Density-matrix conditions for a seven-site cluster with 15 bonds in the Hubbard model

The seven sites have one orbital each, and the 15 bonds are 1–2–…–7, 1–4, 1–6, 1–7, 2–5, 2–6, 2–7, 3–7, 4–6 and 4–7. The Hamiltonian is H = −t Σ hᵢⱼ + U Σ nᵢ↑nᵢ↓, where hᵢⱼ = Σσ (c†ᵢσ cⱼσ + h.c.) hops along a bond. Here t = 1 and U = 4, so energies are in units of t.

We bound E₀, the lowest energy of this finite lattice model with eight electrons and any spin, by minimizing ⟨H⟩ under conditions that every two-electron density matrix obeys. The dual solutions are verified in interval arithmetic.

Bounds are rounded outwards (lower ones down, upper ones up). Gaps, gains and their percentages come from the printed numbers.

The one-electron levels are −4.425, −0.618, −0.164, 0, 1.107, 1.618 and 2.483, so eight free electrons close a shell below a gap of 1.107. The best determinant found, with Sᶻ = 1, gives E₀ ≤ −1.723 and a Lanczos vector of spin 0 over 1225 determinants gives E₀ ≤ −2.380, a correlation energy of 0.657.

Averaged over spin rotations and the four permutations of the sites that preserve H, the one- and two-electron density matrices have 245 distinct entries, which fix ⟨H⟩ and are tied by ⟨Σnᵢ⟩ = 8 and ⟨c†c(Σnᵢ − 8)⟩ = 0. Condition D asks for ⟨A†A⟩ ≥ 0 for every combination A of products cc, which gives blocks of 28 singlet and 21 triplet pairs. Alone, it lets all 28 electron pairs take the ground state of two electrons with the one-body terms divided by 7. That energy is at least −1.0959 for a singlet and −0.7205 for a triplet, so E₀ ≥ 28×(−1.0959) = −30.6852. This puts 7.30 electrons in one orbital.

Q does the same for c†c†, and G for c†c less a constant, with 49 charge and 49 spin operators. T1 and T2 ask for ⟨A†A + AA†⟩ ≥ 0 with A made of ccc or of c†cc, in which three-electron terms cancel; T2 has 343 spin-½ and 147 spin-3/2 operators. Symmetry splits the blocks further.

conditions | largest block | seconds | E₀ ≥ | gap/correlation energy
DQ | 14 | 0.09 | −3.834 | 221%
DG | 21 | 0.1 | −3.343 | 147%
DQG | 21 | 0.2 | −2.931 | 84%
DQG + T1 | 40 | 0.3 | −2.704 | 49%
DQG + T2 terms within a bond | 37 | 0.2 | −2.913 | 81%
DQG + T2 terms on any two sites | 55 | 0.3 | −2.853 | 72%
DQG + T1 + T2 | 124 | 1.9 | −2.561 | 28%

The optima found violate the missing conditions by these lowest eigenvalues, for A with a unit vector of coefficients over distinct products of spin orbitals.

optimum | Q (singlet, triplet) | G (charge, spin) | T1 (spin ½, 3/2) | T2 (spin ½, 3/2)
D | −2.7, −2.7 | −2.7, −22 | −2.8, −2.8 | −22, −22
DQ | imposed | −0.26, −0.33 | −0.14, −0.082 | −0.40, −0.37
DG | −0.16, −0.033 | imposed | −0.18, −0.036 | −0.23, −0.086
DQG | imposed | imposed | −0.064, −0.037 | −0.090, −0.056
DQG + T1 | imposed | imposed | imposed | −0.023, −0.026

A most violated T2 operator at the DQG optimum has 0.1%, 63.8% and 36.1% of its weight on one, two and three sites. Of the 0.370 that T1 and T2 gain together, T1 alone brings 61% and T2 within bonds 5%. Taking one block out of DQG lowers its unrounded bound by 0.366 for Q's singlets, 0.227 for G's spin block, 0.079 for D's singlets, 0.062 for G's charge block and 0.023 for Q's triplets, and by under 0.001 for D's triplets. Some of the uncertified optimal moments compare with the symmetry-averaged trial state's as follows.

moment | DQ | DQG | all five | trial state
⟨n₁⟩ | 1.112 | 1.120 | 1.135 | 1.115
⟨n₂⟩ | 1.231 | 1.191 | 1.192 | 1.270
⟨n₃⟩ | 1.171 | 1.179 | 1.187 | 1.179
⟨n₆⟩ | 1.042 | 1.070 | 1.054 | 0.993
⟨n₁↑n₁↓⟩ | 0.144 | 0.160 | 0.187 | 0.187
⟨n₂↑n₂↓⟩ | 0.241 | 0.222 | 0.235 | 0.306
⟨n₃↑n₃↓⟩ | 0.194 | 0.217 | 0.238 | 0.248
⟨n₆↑n₆↓⟩ | 0.109 | 0.156 | 0.162 | 0.160
⟨h₁₂⟩ | 0.214 | 0.320 | 0.291 | 0.172
⟨h₁₆⟩ | 0.840 | 0.676 | 0.707 | 0.857
⟨h₂₃⟩ | 0.628 | 0.632 | 0.615 | 0.560
⟨h₂₆⟩ | 0.496 | 0.438 | 0.459 | 0.556
⟨h₃₇⟩ | 0.991 | 0.859 | 0.887 | 1.071
⟨S₁·S₂⟩ | 0.030 | −0.018 | −0.004 | 0.013
⟨S₁·S₆⟩ | −0.235 | −0.062 | −0.079 | −0.133
⟨S₂·S₃⟩ | −0.146 | −0.099 | −0.093 | −0.042
⟨S₂·S₆⟩ | −0.060 | −0.027 | −0.018 | −0.042
natural occupation 3 | 1.838 | 1.709 | 1.727 | 1.818
natural occupation 4 | 1.725 | 1.536 | 1.543 | 1.807
natural occupation 5 | 0.344 | 0.602 | 0.545 | 0.217
natural occupation 6 | 0.162 | 0.240 | 0.247 | 0.200

As the electron number N varies, the first three rungs give these lower bounds.

N | best determinant | trial spin | E₀ ≤ | DQ | DG | DQG | last gap/correlation energy
4 | −8.235 | 1 | −8.525 | −9.102 | −8.700 | −8.695 | 59%
5 | −7.694 | 1/2 | −8.026 | −8.934 | −8.350 | −8.337 | 94%
6 | −6.335 | 0 | −7.045 | −8.324 | −7.548 | −7.503 | 65%
7 | −4.472 | 1/2 | −5.126 | −6.665 | −5.888 | −5.717 | 90%
8 | −1.723 | 0 | −2.380 | −3.834 | −3.343 | −2.931 | 84%
9 | 1.647 | 1/2 | 0.875 | −0.027 | −0.040 | 0.622 | 33%
10 | 5.578 | 0 | 5.110 | 4.644 | 4.005 | 4.996 | 24%